Kambe's coupling scheme for a Heisenberg magnet on a graph of seven sites and 15 bonds

Site i has spin sᵢ and spin vector Sᵢ (ħ = 1). Find the lowest eigenvalue E₀, and the fields h at which the magnetization jumps when −hΣᵢ Sᵢᶻ is added, for
  (a) H = 6S₁·S₂ + 6S₁·S₃ + S₁·S₆ + S₁·S₇ − 2S₂·S₃ + S₂·S₆ + S₂·S₇ + S₃·S₆ + S₃·S₇ + 2S₄·S₅ + S₄·S₆ + S₄·S₇ + S₅·S₆ + S₅·S₇ + 4S₆·S₇, with all spins 1
  (b) H = 2S₁·S₂ + 2S₁·S₃ + 2S₁·S₆ + 2S₁·S₇ + S₂·S₃ + 2S₂·S₆ + 2S₂·S₇ + 2S₃·S₆ + 2S₃·S₇ − S₄·S₅ + 2S₄·S₆ + 2S₄·S₇ + 2S₅·S₆ + 2S₅·S₇ + 2S₆·S₇, with spin 1/2 on sites 1, 2, 3, 4 and 5; 1 on sites 6 and 7
  (c) H = 6S₁·S₂ + 6S₁·S₃ + 3S₁·S₆ + 3S₁·S₇ + 2S₂·S₃ + 3S₂·S₆ + 3S₂·S₇ + 3S₃·S₆ + 3S₃·S₇ + 6S₄·S₅ + 3S₄·S₆ + 3S₄·S₇ + 3S₅·S₆ + 3S₅·S₇ + 6S₆·S₇, with all spins 1/2
  (d) H = 5S₁·S₂ + 5S₁·S₃ + 3S₁·S₆ + 3S₁·S₇ + 2S₂·S₃ + 3S₂·S₆ + 3S₂·S₇ + 3S₃·S₆ + 3S₃·S₇ + S₄·S₅ + 3S₄·S₆ + 3S₄·S₇ + 3S₅·S₆ + 3S₅·S₇ + 5S₆·S₇, with all spins 1

(a) Let A = S₂ + S₃, B = S₁ + A, C = S₄ + S₅, D = B + C, F = S₆ + S₇, S = D + F. Then
  H = −2S₂·S₃ + 6S₁·A + 2S₄·S₅ + 4S₆·S₇ + D·F = −4A² + 3B² + C² − (1/2)D² + (3/2)F² + (1/2)S² − 14.
These squares commute, a group of spin p has the square p(p + 1), and only the triangle rule ties their spins. For each spin of each group, keep the least sum of the terms within it, with the spins of its two parts that reach it:
  For A, spin 0 gives 0; 1 gives −8; 2 gives −24
  For B, spin 0 from (1, 1) gives −8; 1 from (1, 2) gives −24 + 6 = −18; 2 from (1, 2) gives −24 + 18 = −6; 3 from (1, 2) gives −24 + 36 = 12
  For C, spin 0 gives 0; 1 gives 2; 2 gives 6
  For D, spin 0 from (1, 1) gives −18 + 2 = −16; 1 from (1, 0) gives −18 − 1 = −19; 2 from (1, 1) gives −18 + 2 − 3 = −19; 3 from (1, 2) gives −18 + 6 − 6 = −18; 4 from (2, 2) gives −6 + 6 − 10 = −10; 5 from (3, 2) gives 12 + 6 − 15 = 3
  For F, spin 0 gives 0; 1 gives 3; 2 gives 9
  For S, spin 0 from (0, 0) gives −16; 1 from (1, 0) gives −19 + 1 = −18; 2 from (2, 0) gives −19 + 3 = −16; 3 from (3, 0) gives −18 + 6 = −12; 4 from (3, 1) gives −18 + 3 + 10 = −5; 5 from (3, 2) gives −18 + 9 + 15 = 6; 6 from (4, 2) gives −10 + 9 + 21 = 20; 7 from (5, 2) gives 3 + 9 + 28 = 40

So E₀ = −18 − 14 = −32, at total spin 1. Minimizing each square separately would give −53, 66% too low. The slopes of the lower convex hull of the last line are the fields: the magnetization jumps to 2 at h = 2, to 3 at h = 4, to 4 at h = 7, to 5 at h = 11, to 6 at h = 14 and to 7 at h = 20.

(b) With the same groups,
  H = S₂·S₃ + 2S₁·A − S₄·S₅ + 2S₆·S₇ + 2D·F = −(1/2)A² + B² − (1/2)C² − D² + S² − 19/4.
The least partial sums are
  For A, spin 0 gives 0; 1 gives −1
  For B, spin 1/2 from (1/2, 1) gives −1 + 3/4 = −1/4; 3/2 from (1/2, 1) gives −1 + 15/4 = 11/4
  For C, spin 0 gives 0; 1 gives −1
  For D, spin 1/2 from (1/2, 1) gives −1/4 − 1 − 3/4 = −2; 3/2 from (1/2, 1) gives −1/4 − 1 − 15/4 = −5; 5/2 from (3/2, 1) gives 11/4 − 1 − 35/4 = −7
  For F, spin 0 gives 0; 1 gives 0; 2 gives 0
  For S, spin 1/2 from (5/2, 2) gives −7 + 3/4 = −25/4; 3/2 from (5/2, 1) gives −7 + 15/4 = −13/4; 5/2 from (5/2, 0) gives −7 + 35/4 = 7/4; 7/2 from (5/2, 1) gives −7 + 63/4 = 35/4; 9/2 from (5/2, 2) gives −7 + 99/4 = 71/4

So E₀ = −25/4 − 19/4 = −11, at total spin 1/2. Minimizing each square separately would give −14, 27% too low. The magnetization jumps to 3/2 at h = 3, to 5/2 at h = 5, to 7/2 at h = 7 and to 9/2 at h = 9.

(c) With the same groups,
  H = 2S₂·S₃ + 6S₁·A + 6S₄·S₅ + 6S₆·S₇ + 3D·F = −2A² + 3B² + 3C² − (3/2)D² + (3/2)F² + (3/2)S² − 51/4.
The least partial sums are
  For A, spin 0 gives 0; 1 gives −4
  For B, spin 1/2 from (1/2, 1) gives −4 + 9/4 = −7/4; 3/2 from (1/2, 1) gives −4 + 45/4 = 29/4
  For C, spin 0 gives 0; 1 gives 6
  For D, spin 1/2 from (1/2, 0) gives −7/4 − 9/8 = −23/8; 3/2 from (1/2, 1) gives −7/4 + 6 − 45/8 = −11/8; 5/2 from (3/2, 1) gives 29/4 + 6 − 105/8 = 1/8
  For F, spin 0 gives 0; 1 gives 3
  For S, spin 1/2 from (1/2, 0) gives −23/8 + 9/8 = −7/4; 3/2 from (3/2, 0) gives −11/8 + 45/8 = 17/4; 5/2 from (5/2, 0) gives 1/8 + 105/8 = 53/4; 7/2 from (5/2, 1) gives 1/8 + 3 + 189/8 = 107/4

So E₀ = −7/4 − 51/4 = −29/2, at total spin 1/2. Minimizing each square separately would give −53/2, 83% too low. The magnetization jumps to 3/2 at h = 6, to 5/2 at h = 9 and to 7/2 at h = 27/2.

(d) With the same groups,
  H = 2S₂·S₃ + 5S₁·A + S₄·S₅ + 5S₆·S₇ + 3D·F = −(3/2)A² + (5/2)B² + (1/2)C² − (3/2)D² + F² + (3/2)S² − 21.
The least partial sums are
  For A, spin 0 gives 0; 1 gives −3; 2 gives −9
  For B, spin 0 from (1, 1) gives −3; 1 from (1, 2) gives −9 + 5 = −4; 2 from (1, 2) gives −9 + 15 = 6; 3 from (1, 2) gives −9 + 30 = 21
  For C, spin 0 gives 0; 1 gives 1; 2 gives 3
  For D, spin 0 from (0, 0) gives −3; 1 from (1, 0) gives −4 − 3 = −7; 2 from (1, 1) gives −4 + 1 − 9 = −12; 3 from (1, 2) gives −4 + 3 − 18 = −19; 4 from (2, 2) gives 6 + 3 − 30 = −21; 5 from (3, 2) gives 21 + 3 − 45 = −21
  For F, spin 0 gives 0; 1 gives 2; 2 gives 6
  For S, spin 0 from (2, 2) gives −12 + 6 = −6; 1 from (3, 2) gives −19 + 6 + 3 = −10; 2 from (3, 1) gives −19 + 2 + 9 = −8; 3 from (3, 0) gives −19 + 18 = −1; 4 from (4, 0) gives −21 + 30 = 9; 5 from (5, 0) gives −21 + 45 = 24; 6 from (5, 1) gives −21 + 2 + 63 = 44; 7 from (5, 2) gives −21 + 6 + 84 = 69

So E₀ = −10 − 21 = −31, at total spin 1. Minimizing each square separately would give −75, 142% too low. The magnetization jumps to 2 at h = 2, to 3 at h = 7, to 4 at h = 10, to 5 at h = 15, to 6 at h = 20 and to 7 at h = 25.